H₄³⁺ as a trapezoid, lowest π state: a lower bound from the local energy, built term by term

An electron moves around these fixed nuclei, with positions (x, y, z) in bohr:
  1: charge 1 at (−0.7, 0.8, 0)
  2: charge 1 at (−0.7, −0.8, 0)
  3: charge 1 at (0.69, 1.6, 0)
  4: charge 1 at (0.69, −1.6, 0)
E is the lowest level that is odd in z. In atomic units, without the constant repulsion between the nuclei, H = −∇²/2 + V, where V is the sum over the nuclei of −(charge)/(distance from the nucleus). The lowest such state is χ = z times a positive function, as it has no nodes beyond those that its symmetry forces. Since ∇²χ = 0, ∇²(χf) = χΔf, where Δf = ∇²f + 2∇χ·∇f/χ.
A variational calculation with many Gaussians gives E ≈ −1.1947 (computed). The task is to prove a lower bound without a basis set.

Terms that are alike share a coefficient, and are written as sums:
  Σ is over all the nuclei
  Σ_A is over nuclei 1 and 2
  Σ_B is over nuclei 3 and 4
  Σ_K is over the pair (1, 2), 1.6 apart
  Σ_L is over the pairs (1, 3) and (2, 4), 1.6 apart
  Σ_M is over the pair (3, 4), 3.2 apart
Inside a sum, a is the electron's distance from the first nucleus and b from the second. So |∇a| = 1 and Δa = 4/a, and c = ∇a·∇b is the cosine of the angle between the directions to the two nuclei. Also r² = x² + y² + z².

The local energy of φ = χ exp(−S) is
  W = Hφ/φ = V + ΔS/2 − |∇S|²/2.
For any state ψ of this symmetry, integration by parts gives ⟨ψ|H − W|ψ⟩ = ∫|∇ψ − ψ∇φ/φ|²/2 ≥ 0, so E ≥ inf W (Barta's inequality). Here S must be finite inside the region. It may have cusps, but no kink across a surface, which would add a delta function to W. W is concave in the coefficients of S, so optimizing them is a convex problem with one constraint for each configuration, and only a few constraints are active. Adding a multiple of f to S changes W at the rate Δf/2 − ∇S·∇f. It can raise the best bound by at most its coefficient times the sum of these rates, weighted by the active constraints' Lagrange multipliers. Limits are for ε → 0⁺. Where W diverges, the constraint is that its leading coefficient is not negative, and the rates are those of that coefficient. The rates use the printed coefficients. Multipliers and optimized values are only computed. The multipliers add up to 1, apart from those where W diverges, and negligible ones are left out. “Proved” means that W ≥ the bound was verified for all configurations by interval arithmetic on boxes, with 1/r as a coordinate far away, and with each pole bounded through its coefficient. Proved bounds are rounded down, and the gaps and their percentages come from the bounds and E as printed.

Start with S = α Σ_A(a) + β Σ_B(a), a product of orbitals on all the nuclei. W's poles at the nuclei must not be negative, so α ≥ 1/2 and β ≥ 1/2. But far away all the ∇a are parallel, so |∇S|² tends to at least 4, and the best bound is only −2. S needs each cusp only near its own nucleus.

Each new term comes from a scan of simple ones, with additive constants sized from the variational calculation. Every candidate in turn is added, with all the coefficients roughly optimized, and one is picked by how close its bound comes to the computed E, with a penalty for a long formula. The other candidates shown are sampled afterwards, favouring those that gain, but leaving out any that beat it or nearly tie. Pairs of the candidates shown are tried too, though some may be skipped. A pair is kept only if it looks clearly better than those tried that include the term picked and have no tiny coefficient. The search also tries dropping a term that it added earlier, or changing any additive constant in it. These tries are reported only when they are adopted.

Round 1. About 170 candidates are tried for a term γf, including these:
  f = Σ_B(a²/(5 + a)), Δf = Σ_B(10/(5 + a) − 8a/(5 + a)² + 2a²/(5 + a)³).
  f = y²/(1 + r²), Δf = 2/(1 + r²) − 18y²/(1 + r²)² + 8r²y²/(1 + r²)³.
  f = ln(Σ(exp(−0.4a))), for which, with m for the sum, ∇m = Σ((−0.4 exp(−0.4a))∇a), Δm = Σ((0.16 − 1.6/a) exp(−0.4a)) and Δf = Δm/m − |∇m|²/m².
  f = z²/(1 + r²), Δf = 6/(1 + r²) − 18z²/(1 + r²)² + 8r²z²/(1 + r²)³.
  f = Σ_K((a − b)²/(a + b)²), Δf = Σ_K(8(a − b)/(a(a + b)²) − 8(a − b)/(b(a + b)²) + 4(1 − c)/(a + b)² − 8(a − b)²/(a(a + b)³) − 8(a − b)²/(b(a + b)³) + 12(1 + c)(a − b)²/(a + b)⁴).
  f = Σ_B(√(10 + a²)), Δf = Σ_B(5/√(10 + a²) − a²/((10 + a²)√(10 + a²))).
  f = Σ_M(1/(a + b)), Δf = Σ_M(−4/(a(a + b)²) − 4/(b(a + b)²) + 4(1 + c)/(a + b)³).
With all the coefficients optimized again:
  f | best γ | bound
  Σ_B(a²/(5 + a)) | −1.5 | −1.556
  y²/(1 + r²) | no gain (meaning under about 1% of what is left to gain)
  ln(Σ(exp(−0.4a))) | −2.6 | −1.219
  z²/(1 + r²) | no gain
  Σ_K((a − b)²/(a + b)²) | −0.25 | −1.543
  Σ_B(√(10 + a²)) | −1.1 | −1.544
  Σ_M(1/(a + b)) | −0.44 | −1.861
Keep ln(Σ(exp(−0.4a))), so that S = α Σ_A(a) + β Σ_B(a) + γ ln(Σ(exp(−0.4a))).
With γ = −2.57, β = 0.05 and α = 0.12, E ≥ −1.22 is proved, which leaves a gap of 0.025 to the computed E.
At the optimum, the active constraints are:
  (1) (−0.12, 0, 1.73), 2.0 from nuclei 1 and 2: multiplier 0.73
  (2) (−1.4, 1.7, 0), 1.1 from nucleus 1: multiplier 0.19
  (3) (1.1, 2.3, 0), 0.81 from nucleus 3: multiplier 0.08

Round 2. About 140 candidates are tried for a term δf, including these:
  f = ln(Σ(1/(20 + a²))), for which, with m for the sum, ∇m = Σ((−2a/(20 + a²)²)∇a), Δm = Σ(8a²/(20 + a²)³ − 10/(20 + a²)²) and Δf = Δm/m − |∇m|²/m².
  f = Σ_L(ab/(5 + a + b)), Δf = Σ_L(4a/(b(5 + a + b)) + 4b/(a(5 + a + b)) + 2c/(5 + a + b) − 2a(3 + c)/(5 + a + b)² − 2b(3 + c)/(5 + a + b)² + 4ab(1 + c)/(5 + a + b)³).
  f = Σ_K((a − b)²), Δf = Σ_K(20 − 8a/b − 8b/a − 4c).
  f = √(10 + r²), Δf = 5/√(10 + r²) − r²/((10 + r²)√(10 + r²)).
  f = Σ_M(1/(a + b)).
  f = Σ_L((a − b)²), Δf = Σ_L(20 − 8a/b − 8b/a − 4c).
  f = Σ_L(ln(a + b)), Δf = Σ_L(4/(a(a + b)) + 4/(b(a + b)) − 2(1 + c)/(a + b)²).
With all the coefficients optimized again:
  f | rates at (1), (2), (3) | weighted sum | best δ | bound
  ln(Σ(1/(20 + a²))) | −0.027, 0.0025, 0.035 | −0.016 | −1.1 | −1.2054
  Σ_L(ab/(5 + a + b)) | 0.064, −0.040, 0.0041 | 0.039 | 0.29 | −1.2171
  Σ_K((a − b)²) | 0.645, −2.34, −0.766 | −0.035 | no gain
  √(10 + r²) | 0.14, −0.097, −0.26 | 0.063 | 0.33 | −1.2014
  Σ_M(1/(a + b)) | 0.014, 0.032, 0.016 | 0.018 | 0.26 | −1.2147
  Σ_L((a − b)²) | 0.98, −1.0, −4.4 | 0.17 | no gain
  Σ_L(ln(a + b)) | −0.13, −0.18, −0.19 | −0.14 | −0.071 | −1.2096
Keep √(10 + r²), so that S = α Σ_A(a) + β Σ_B(a) + γ ln(Σ(exp(−0.4a))) + δ√(10 + r²).
With δ = 0.33, γ = −3.1, β = −0.058 and α = 0.0194, E ≥ −1.2017 is proved, which leaves a gap of 0.0070.
At the optimum, the active constraints are:
  (1) (−1.2, 2.1, 0), 1.4 from nucleus 1: multiplier 0.47
  (2) (0.3, 0, 1), 1.6 from nuclei 1 and 2: multiplier 0.38
  (3) (−0.2, 0, 3.8), 3.9 from nuclei 1 and 2: multiplier 0.15

Round 3. About 130 candidates are tried for a term ηf, including these:
  f = Σ_B(ln(3 + a²)), Δf = Σ_B(10/(3 + a²) − 4a²/(3 + a²)²).
  f = Σ_L(ab/(0.5 + a + b)), Δf = Σ_L(4a/(b(0.5 + a + b)) + 4b/(a(0.5 + a + b)) + 2c/(0.5 + a + b) − 2a(3 + c)/(0.5 + a + b)² − 2b(3 + c)/(0.5 + a + b)² + 4ab(1 + c)/(0.5 + a + b)³).
  f = Σ_M((a − b)²/(a + b)²), Δf = Σ_M(8(a − b)/(a(a + b)²) − 8(a − b)/(b(a + b)²) + 4(1 − c)/(a + b)² − 8(a − b)²/(a(a + b)³) − 8(a − b)²/(b(a + b)³) + 12(1 + c)(a − b)²/(a + b)⁴).
  f = Σ_L(b/(5 + a)), Δf = Σ_L(4/(b(5 + a)) − 4b/(a(5 + a)²) − 2c/(5 + a)² + 2b/(5 + a)³).
One more from the sample is left out, because its weighted sum of rates is unreliable.
With all the coefficients optimized again:
  f | rates at (1), (2), (3) | weighted sum | best η | bound
  Σ_B(ln(3 + a²)) | −0.30, 0.79, −0.67 | 0.059 | 0.035 | −1.2003
  Σ_L(ab/(0.5 + a + b)) | −0.27, 0.51, −0.78 | −0.050 | −0.053 | −1.1988
  Σ_M((a − b)²/(a + b)²) | −0.022, 0.19, 0.0081 | 0.063 | 0.0046 | −1.2012
  Σ_L(b/(5 + a)) | −0.0714, 0.154, −0.0943 | 0.011 | 0.27 | −1.1993
Keep Σ_L(ab/(0.5 + a + b)), so that S = α Σ_A(a) + β Σ_B(a) + γ ln(Σ(exp(−0.4a))) + δ√(10 + r²) + η Σ_L(ab/(0.5 + a + b)).
With η = −0.053, δ = 0.33, γ = −3.137, β = −0.047 and α = 0.0258, E ≥ −1.199 is proved, which leaves a gap of 0.0043.
At the optimum, the active constraints are:
  (1) (0.1, 0, 1.2), 1.6 from nuclei 1 and 2: multiplier 0.45
  (2) (−1.5, 1.7, 0), 1.2 from nucleus 1: multiplier 0.27
  (3) (0, 0, 3.7), 3.8 from nuclei 1 and 2: multiplier 0.25
  (4) (1, 1.9, 0), 0.43 from nucleus 3: multiplier 0.03
  (5) (0.69 + ε, 1.6, 0), on nucleus 3: εW → 2β − 0.375γ + 1.52η − 1 (to three digits), multiplier 0.011

Round 4. About 130 candidates are tried for a term ζf, including these:
  f = Σ_L((a − b)³), Δf = Σ_L(−12a²/b + 48a + 12b²/a − 48b − 12ac + 12bc).
  f = Σ_L(ln(a² + b²)), Δf = Σ_L(20/(a² + b²) − 4a²/(a² + b²)² − 4b²/(a² + b²)² − 8abc/(a² + b²)²).
  f = z²/(3 + r²)², Δf = 6/(3 + r²)² − 36z²/(3 + r²)³ + 24r²z²/(3 + r²)⁴.
  f = Σ_K(1/(a² + b²)), Δf = Σ_K(−20/(a² + b²)² + 8a²/(a² + b²)³ + 8b²/(a² + b²)³ + 16abc/(a² + b²)³).
  f = Σ_M((a − b)⁴), Δf = Σ_M(16(a − b)³/a − 16(a − b)³/b + 24(1 − c)(a − b)²).
  f = Σ_M((a − b)²/(a + b)²).
With all the coefficients optimized again:
  f | rates at (1), (2), (3), (4), (5) | weighted sum | best ζ | bound
  Σ_L((a − b)³) | −1.9, 1.1, −0.25, −28, −15 | −1.6 | −0.00034 | −1.1986
  Σ_L(ln(a² + b²)) | 0.67, −0.44, −0.87, −0.17, 0 | −0.040 | −0.018 | −1.1981
  z²/(3 + r²)² | −0.12, 0.045, 0.0095, 0.052, 0 | −0.038 | −0.011 | −1.1986
  Σ_K(1/(a² + b²)) | 0.037, 0.080, 0.020, 0.051, 0 | 0.045 | 0.0077 | −1.1985
  Σ_M((a − b)⁴) | 0, −0.41, 0, −420, −260 | −16 | −0.000074 | −1.1983
  Σ_M((a − b)²/(a + b)²) | 0.14, −0.0050, 0.0092, −2.0, −2.5 | −0.024 | no gain
Keep Σ_L(ln(a² + b²)), so that S = α Σ_A(a) + β Σ_B(a) + γ ln(Σ(exp(−0.4a))) + δ√(10 + r²) + η Σ_L(ab/(0.5 + a + b)) + ζ Σ_L(ln(a² + b²)).
With ζ = −0.018, η = −0.083, δ = 0.259, γ = −3.09, β = −0.0151 and α = 0.0557, E ≥ −1.1983 is proved, which leaves a gap of 0.0036.
At the optimum, the active constraints are:
  (1) (0.1, 0, 1.2), 1.6 from nuclei 1 and 2: multiplier 0.38
  (2) (−0.2, 0, 3.1), 3.2 from nuclei 1 and 2: multiplier 0.36
  (3) (−1.45, 1.58, 0), 1.1 from nucleus 1: multiplier 0.22
  (4) (1, 1.9, 0), 0.43 from nucleus 3: multiplier 0.03
  (5) (0.1, 0.9, 0), 0.81 from nucleus 1: multiplier 0.01

Round 5. About 120 candidates are tried for a term κf, including these:
  f = Σ_M(ln(10 + (a − b)²)), Δf = Σ_M(8(a − b)/(a(10 + (a − b)²)) − 8(a − b)/(b(10 + (a − b)²)) + 4(1 − c)/(10 + (a − b)²) + 8(a − b)²(c − 1)/(10 + (a − b)²)²).
  f = x/(1 + r²), Δf = 8r²x/(1 + r²)³ − 14x/(1 + r²)².
  f = x/√(10 + r²), Δf = 3r²x/((10 + r²)²√(10 + r²)) − 7x/((10 + r²)√(10 + r²)).
  f = Σ_K(1/(a + b)), Δf = Σ_K(−4/(a(a + b)²) − 4/(b(a + b)²) + 4(1 + c)/(a + b)³).
  f = x²y²/(10 + r²)³, Δf = 2x²/(10 + r²)³ + 2y²/(10 + r²)³ − 78x²y²/(10 + r²)⁴ + 48r²x²y²/(10 + r²)⁵.
One more from the sample is left out, because its weighted sum of rates is unreliable.
With all the coefficients optimized again:
  f | rates at (1), (2), (3), (4), (5) | weighted sum | best κ | bound
  Σ_M(ln(10 + (a − b)²)) | 0.24, 0.079, −0.16, −1.2, −0.38 | 0.045 | 0.0021 | −1.1981
  x/(1 + r²) | −0.13, −0.0060, 0.087, −0.097, −0.30 | −0.038 | no gain
  x/√(10 + r²) | −0.071, 0.0024, 0.24, −0.23, −0.097 | 0.019 | 0.0072 | −1.1981
  Σ_K(1/(a + b)) | 0.00083, 0.043, 0.056, 0.060, −0.24 | 0.028 | 0.030 | −1.1976
  x²y²/(10 + r²)³ | 0.0000067, 0.0000053, −0.0042, −0.0029, 0.00059 | −0.0010 | −0.11 | −1.1980
Keep Σ_K(1/(a + b)), so that S = α Σ_A(a) + β Σ_B(a) + γ ln(Σ(exp(−0.4a))) + δ√(10 + r²) + η Σ_L(ab/(0.5 + a + b)) + ζ Σ_L(ln(a² + b²)) + κ Σ_K(1/(a + b)).
With κ = 0.03, ζ = −0.016, η = −0.077, δ = 0.25, γ = −3.063, β = −0.013 and α = 0.0583, E ≥ −1.1977 is proved, which leaves a gap of 0.0030.
At the optimum, the active constraints are:
  (1) (−0.1, 0, 2.7), 2.9 from nuclei 1 and 2: multiplier 0.465
  (2) (−0.1, 0.4, 1), 1.2 from nucleus 1: multiplier 0.29
  (3) (−1.4, 1.6, 0), 1.1 from nucleus 1: multiplier 0.13
  (4) (1.2, 2.2, 0), 0.79 from nucleus 3: multiplier 0.09
  (5) (0.1, 0.3, 0), 0.94 from nucleus 1: multiplier 0.02
  (6) (−0.5, 0, 0), 0.82 from nuclei 1 and 2: multiplier 0.005

Round 6. About 120 candidates are tried for a term νf, including these:
  f = x²/(3 + r²), Δf = 2/(3 + r²) − 18x²/(3 + r²)² + 8r²x²/(3 + r²)³.
  f = Σ_L((a − b)³).
  f = Σ_A(ln(0.5 + a)), Δf = Σ_A(4/(a(0.5 + a)) − 1/(0.5 + a)²).
  f = Σ_L((a − b)⁴), Δf = Σ_L(16(a − b)³/a − 16(a − b)³/b + 24(1 − c)(a − b)²).
  f = Σ_A(ln(2 + a)), Δf = Σ_A(4/(a(2 + a)) − 1/(2 + a)²).
With all the coefficients optimized again:
  f | rates at (1), (2), (3), (4), (5), (6) | weighted sum | best ν | bound
  x²/(3 + r²) | 0.098, 0.24, −0.23, −0.099, 0.29, 0.075 | 0.083 | 0.0041 | −1.19740
  Σ_L((a − b)³) | −0.61, −2.5, 1.4, −12, −3.7, 7.2 | −1.9 | −0.00045 | −1.19716
  Σ_A(ln(0.5 + a)) | −0.374, 0.525, 0.0740, −0.429, 1.55, 3.13 | −0.004 | no gain
  Σ_L((a − b)⁴) | 0.42, 3.0, −0.89, −25, 4.1, −7.2 | −1.3 | −0.00039 | −1.19734
  Σ_A(ln(2 + a)) | −0.240, 0.357, 0.0783, −0.278, 0.887, 1.61 | 0.0029 | no gain
Keep Σ_L((a − b)³), so that S = α Σ_A(a) + β Σ_B(a) + γ ln(Σ(exp(−0.4a))) + δ√(10 + r²) + η Σ_L(ab/(0.5 + a + b)) + ζ Σ_L(ln(a² + b²)) + κ Σ_K(1/(a + b)) + ν Σ_L((a − b)³).
With ν = −0.0005, κ = 0.032, ζ = −0.015, η = −0.07, δ = 0.255, γ = −3.044, β = −0.0166 and α = 0.0594, E ≥ −1.1973 is proved, which leaves a gap of 0.0026.
At the optimum, the active constraints are:
  (1) (0.6, 0, 2.7), 3.1 from nuclei 1, 2, 3 and 4: multiplier 0.43
  (2) (−1.48, 1.45, 0), 1.0 from nucleus 1: multiplier 0.25
  (3) (0.4, 0, 0.9), 1.6 from nuclei 1 and 2: multiplier 0.23
  (4) (1.2, 2.3, 0), 0.87 from nucleus 3: multiplier 0.05
  (5) (0.2, 0.5, 0), 0.95 from nucleus 1: multiplier 0.03
  (6) (−0.6, 0, 0), 0.81 from nuclei 1 and 2: multiplier 0.01

Round 7. About 120 candidates are tried for a term τf, including these:
  f = Σ_L((a − b)⁴).
  f = Σ_L(b/(2 + a)), Δf = Σ_L(4/(b(2 + a)) − 4b/(a(2 + a)²) − 2c/(2 + a)² + 2b/(2 + a)³).
  f = x/√(3 + r²), Δf = 3r²x/((3 + r²)²√(3 + r²)) − 7x/((3 + r²)√(3 + r²)).
  f = Σ_M((a − b)²), Δf = Σ_M(20 − 8a/b − 8b/a − 4c).
With all the coefficients optimized again:
  f | rates at (1), (2), (3), (4), (5), (6) | weighted sum | best τ | bound
  Σ_L((a − b)⁴) | 0.0047, −3.4, 0.54, −20, 2.2, −14 | −1.8 | −0.00040 | −1.19679
  Σ_L(b/(2 + a)) | −0.045, −0.28, 0.28, 0.17, 0.56, −0.69 | −0.0066 | −0.011 | −1.19712
  x/√(3 + r²) | −0.077, 0.35, −0.33, −0.21, −0.33, 0.42 | −0.038 | −0.016 | −1.19684
  Σ_M((a − b)²) | 1.0, −1.2, 3.0, −9.8, 1.7, 2.4 | 0.41 | 0.0017 | −1.19673
Keep Σ_M((a − b)²), so that S = α Σ_A(a) + β Σ_B(a) + γ ln(Σ(exp(−0.4a))) + δ√(10 + r²) + η Σ_L(ab/(0.5 + a + b)) + ζ Σ_L(ln(a² + b²)) + κ Σ_K(1/(a + b)) + ν Σ_L((a − b)³) + τ Σ_M((a − b)²).
With τ = 0.002, ν = −0.0008, κ = 0.022, ζ = −0.016, η = −0.085, δ = 0.257, γ = −3.19, β = −0.0252 and α = 0.046, E ≥ −1.1968 is proved, which leaves a gap of 0.0021.

In all, S = 0.046 Σ_A(a) − 0.0252 Σ_B(a) − 3.19 ln(Σ(exp(−0.4a))) + 0.257√(10 + r²) − 0.085 Σ_L(ab/(0.5 + a + b)) − 0.016 Σ_L(ln(a² + b²)) + 0.022 Σ_K(1/(a + b)) − 0.0008 Σ_L((a − b)³) + 0.002 Σ_M((a − b)²)
gives E ≥ −1.1968. The gap is 0.18% of the binding energy, −E.